The first gap of a non-separable two-dimensional optical lattice, without searching the zone

An atom in the infinite continuum has H = −(∂x² + ∂y²) + V, of period 2π in each coordinate, with

V = −C₁ − 0.8 C₂ + 0.4 C₃ + 0.2 C₄
C₁ = cos x
C₂ = cos y
C₃ = cos x cos y
C₄ = cos x cos 2y

All quantities are dimensionless, and Eₙ(k) is the nth Bloch level. Bound Δ = min E₂(k) − max E₁(k).

Bounds are rounded outwards (lower ones down, upper ones up). Percentages and bounds on Δ come from the printed numbers.

First compare with separable potentials. For factors in [−1, 1], a product falls short of 1 by at most the sum of their shortfalls, and is at most the mean of their squares. Both bounds are exact at the origin:

−1 + cos x + cos y ≤ C₃ ≤ 1/2 + (1/4) cos 2x + (1/4) cos 2y
−1 + cos x + cos 2y ≤ C₄ ≤ 1/2 + (1/4) cos 2x + (1/4) cos 4y
V ≥ V₋ = −0.6 − 0.4 cos x − 0.4 cos y + 0.2 cos 2y
V ≤ V₊ = 0.3 − cos x + 0.15 cos 2x − 0.8 cos y + 0.1 cos 2y + 0.05 cos 4y

Their bands are sums of one-dimensional bands, whose edges are periodic or antiperiodic levels. Leaving out the constants:

axis | V₋: band 1 starts above | V₋: band 2 starts above | V₊: band 1 ends below
x | −0.076 | 0.427 | −0.320
y | −0.071 | 0.400 | −0.200

So E₁ ≤ 0.3 − 0.32 − 0.2 = −0.22 and, exciting along y, E₂ ≥ −0.6 − 0.076 + 0.4 = −0.276. These bounds overlap, so they don't decide whether there is a gap.

Next put walls at x, y = ±π. Every Bloch state is allowed by free (Neumann) walls, and every state within hard (Dirichlet) walls obeys any Bloch condition. So at all k, E₂ is at least the second free level N₂, and E₁ at most the first hard level D₁. The box's states separate by parity. Term by term V ≥ −(1×1 + 0.8×1 + 0.4×1 + 0.2×1) = −2.4, and subdividing the cell proves V ≥ v = −1.31.

The factor cosⁿ(x/2) vanishes on the walls, and has ⟨−∂x²⟩ = n²/(8n − 4) and ⟨cos hx⟩ = n!²/[(n − h)!(n + h)!]. The product with n = 2 and 1 has kinetic energy 1/3 + 1/4, and ⟨C₁⟩ = 2/3, ⟨C₂⟩ = 1/2, ⟨C₃⟩ = 1/3 and ⟨C₄⟩ = 0. So D₁ ≤ −0.350, which with the bound from V₋ gives Δ ≥ 0.074.

N₂ is the least of the second all-even free level and the other parities' lowest ones. To see how one is bounded, take the lowest that is odd only in y.

function | kinetic energy t | mean square
f₁ = sin(y/2) | 0.25 | 1/2
f₂ = cos x sin(y/2) | 1.25 | 1/4
f₃ = sin(3y/2) | 2.25 | 1/2
f₄ = cos x sin(3y/2) | 3.25 | 1/4
f₅ = cos 2x sin(y/2) | 4.25 | 1/4
f₆ = cos 2x sin(3y/2) | 6.25 | 1/4
f₇ = sin(5y/2) | 6.25 | 1/2
f₈ = cos x sin(5y/2) | 7.25 | 1/4
f₉ = cos 2x sin(5y/2) | 10.25 | 1/4

C₁f₁ = f₂
C₂f₁ = −(1/2) f₁ + (1/2) f₃
C₃f₁ = −(1/2) f₂ + (1/2) f₄
C₄f₁ = −(1/2) f₄ + (1/2) f₈
Vf₁ = 0.4 f₁ − 1.2 f₂ − 0.4 f₃ + 0.1 f₄ + 0.1 f₈
C₁f₂ = (1/2) f₁ + (1/2) f₅
C₂f₂ = −(1/2) f₂ + (1/2) f₄
C₃f₂ = −(1/4) f₁ + (1/4) f₃ − (1/4) f₅ + (1/4) f₆
C₄f₂ = −(1/4) f₃ − (1/4) f₆ + (1/4) f₇ + (1/4) f₉
Vf₂ = −0.6 f₁ + 0.4 f₂ + 0.05 f₃ − 0.4 f₄ − 0.6 f₅ + 0.05 f₆ + 0.05 f₇ + 0.05 f₉

Orthogonal to f₁ and f₂, H ≥ t + v ≥ 2.25 − 1.31 = 0.94. So E = 0.01 is a lower bound if the Schur complement of H − E on f₁ and f₂ is nonnegative. Each other function lowers that by at most the product of its couplings over t + v − E, which leaves 1/2 × [[a, b], [b, c]], with
a = 0.64 − 0.16/0.93 − 0.005/1.93 − 0.005/5.93 ≥ 0.464
c = 0.82 − 0.0025/0.93 − 0.08/1.93 − 0.18/2.93 − 0.00375/4.93 − 0.00125/8.93 ≥ 0.713
|b| = |−0.6 + 0.02/0.93 + 0.02/1.93| ≤ 0.569
As a > 0 and ac ≥ b², this level is at least 0.01. That is above the −0.276 from V₋.

In large bases of sines and cosines, Ritz's method and a Schur complement, with V ≥ −1.31 on the omitted functions, give:

walls | first function | its energy | lowest level | second level
free | 1 | 0 | [−0.521, −0.520] | [0.709, 0.710]
free | sin(y/2) | 0.65 | [0.08062, 0.08063] | –
free | sin(x/2) | 0.75 | [0.269, 0.270] | –
free | sin(x/2) sin(y/2) | 1.5 | [1.164, 1.165] | –
hard | cos(x/2) cos(y/2) | −0.3 | [−0.38744, −0.38743] | –

So N₂ ≥ 0.08062, from the sin(y/2) level, D₁ ≤ −0.38743, and Δ ≥ 0.46805. Conversely, E₂ ≤ 0.08063 at k = (0, 1/2) and E₁ ≥ −0.38744 at (1/2, 1/2), so Δ ≤ 0.46807. Reflected in the walls, a box's states are Bloch states, and here the walls lose nothing within the precision. Smaller bases, with at least one function for each level, fall short of that upper bound on Δ as follows.

kinetic energy up to | free functions | N₂ ≥ | D₁ ≤ | Δ ≥ | relative shortfall | time
1 | 6 | −0.66 | −0.29 | −0.37 | 179% | 33 ms
2.5 | 13 | 0.052 | −0.385 | 0.437 | 6.6% | 65 ms
5 | 22 | 0.0803 | −0.3861 | 0.4664 | 0.36% | 26 ms
10 | 39 | 0.08060 | −0.38741 | 0.46801 | 0.013% | 16 ms

Moving one pair of walls to 0 and 2π gives N₂ ≥ −0.473 and D₁ ≤ 0.307 for x; N₂ ≥ −0.442 and D₁ ≤ 0.104 for y. Each of these fails to separate the bands.